Magnetization steps of spins 1/2 on a dodecagonal antiprism

All 24 sites have spin s = 1/2. H = Σ J Sᵢ·Sⱼ over 48 bonds:
J = 2 on the path 1–2–…–12, the path 13–14–…–24, 1–12, 13–24
J = 1 on 1–13, 1–14, 2–14, 2–15, 3–15, 3–16, 4–16, 4–17, 5–17, 5–18, 6–18, 6–19, 7–19, 7–20, 8–20, 8–21, 9–21, 9–22, 10–22, 10–23, 11–23, 11–24, 12–13, 12–24
Bound the lowest energy E(S) of each total spin. With M the total Sᶻ, which M are provably the ground state's in H − hM?

Bounds on E(S) are rounded outwards (lower ones down, upper ones up). Gaps, steps and percentages come from the printed numbers.

The polarized state has E(12) = 24×0.5 + 24×0.25 = 18. A magnon Σ uᵢS⁻ᵢ lowers this by ε if εuᵢ = Σⱼ J sⱼ(uᵢ − uⱼ). Here Σⱼ J sⱼ is 3 on every site, which leads to ε(ε − 2)(ε − 7/2)²(ε − 9/2)²(ε − 5)²(ε² − 4ε + 13/4)²(ε² − 6ε + 17/2)²(ε⁴ − 12ε³ + 47ε² − 63ε + 241/16)² = 0. The largest ε is 5 (2-fold). Magnons are bosons whose hard cores and SᶻSᶻ repulsion (J > 0) only raise the energy, so E(12 − k) ≥ 18 − 5k, and ε is the saturation field. A mode with this ε has u = 1 on {1,3,5,7,9,11} and −1 on {2,4,6,8,10,12}, and 0 elsewhere.

For S = 4, split H − 3M into solvable pieces and their symmetry images, whose minima add up to a lower bound. S(A) sums the spins on the sites A, and a ⊗ b → c gives the sizes of two spins and of their sum. M′ is a piece's own M:
  1.5 S₁·S₂ − 1.5M′ is least at 1/2 ⊗ 1/2 → 0: 1.5×(−0.75) − 1.5×0 = −1.125 [24 images]
  0.25 S(1,2,14)² is least at spin 1/2: 0.25×0.75 = 0.1875 [24 images]
Bonds in several pieces get their full J: 1.5 + 0.5 = 2 on 1–2; 2×0.5 = 1 on 1–13 (and bonds equivalent by symmetry). The pieces' fields total 2×1.5 = 3 on every site. Subtract the squares' s(s+1) terms, 13.5. The sum is −24×1.125 + 24×0.1875 − 13.5 = −36, so at M = S, E(S) ≥ −36 + 3S.

A moment bound minimizes ⟨H⟩ requiring only ⟨O†O⟩ ≥ 0 for spin polynomials O of a given degree (at degree 3, scalars and vectors on connected sites), and that S² acts as S(S+1) in the moments used. From degree 2 it also uses two facts about a sector's lowest state: ⟨[H, Sᵢ·Sⱼ×Sₖ]⟩ = 0, and ⟨[O, [H, O]]⟩ ≥ 0 for O = Σ c Sᵢ·Sⱼ. At S = 4 the sizes are 12 (<0.1 s), 774 (4 s) and 1923 (13 s) moments. Certified bounds on E(S), with the pieces retuned for each S:
S | multiplets | magnons ≥ | pieces ≥ | degree 1 ≥ | degree 2 ≥ | degree 3 ≥ | trial ≤
11 | 23 | 13.000 | 12.750 | −8.501 | 12.768 | 12.984 | 13.000
10 | 252 | 8.000 | 7.500 | −13.084 | 7.431 | 7.910 | 8.016
9 | 1748 | 3.000 | 2.250 | −17.251 | 2.384 | 3.004 | 3.330
8 | 8602 | −2.000 | −3.000 | −21.001 | −2.358 | −1.657 | −1.225
7 | 31,878 | −7.000 | −8.250 | −24.334 | −6.742 | −6.008 | −5.387
6 | 92,092 | −12.000 | −13.500 | −27.251 | −10.721 | −9.994 | −9.394
5 | 211,508 | −17.000 | −18.750 | −29.751 | −14.216 | −13.539 | −12.729
4 | 389,367 | −22.000 | −24.000 | −31.834 | −17.112 | −16.543 | −15.924
3 | 572,033 | −27.000 | −27.000 | −33.501 | −19.352 | −18.888 | −18.157
2 | 653,752 | −32.000 | −27.000 | −34.751 | −20.886 | −20.566 | −20.251
1 | 534,888 | −37.000 | −27.000 | −35.584 | −21.726 | −21.500 | −21.126
0 | 208,012 | −42.000 | −27.000 | −36.001 | −22.067 | −21.890 | −21.816

Relative to the spectrum's width, about 18 + 21.816 = 39.816, the worst gaps to the trial energies are 51% for magnons (at S = 0), 22% for pieces (at S = 3), 54% for degree 1 (at S = 11), 3.7% for degree 2 (at S = 5) and 2.0% for degree 3 (at S = 5).

M = S is lowest wherever its trial energy − hS is below the lower bound − hS′ of every other spin S′. That proves these steps below saturation:
  M = 0 between h = 0 and −21.5 + 21.816 = 0.316
  M = 2 between h = −20.251 + 21.5 = 1.249 and −18.888 + 20.251 = 1.363
The widest of these, at M = 0, spans 6.3% of the saturation field. The table leaves M = 1, 3, 4, 5, 6, 7, 8, 9, 10 and 11 undecided.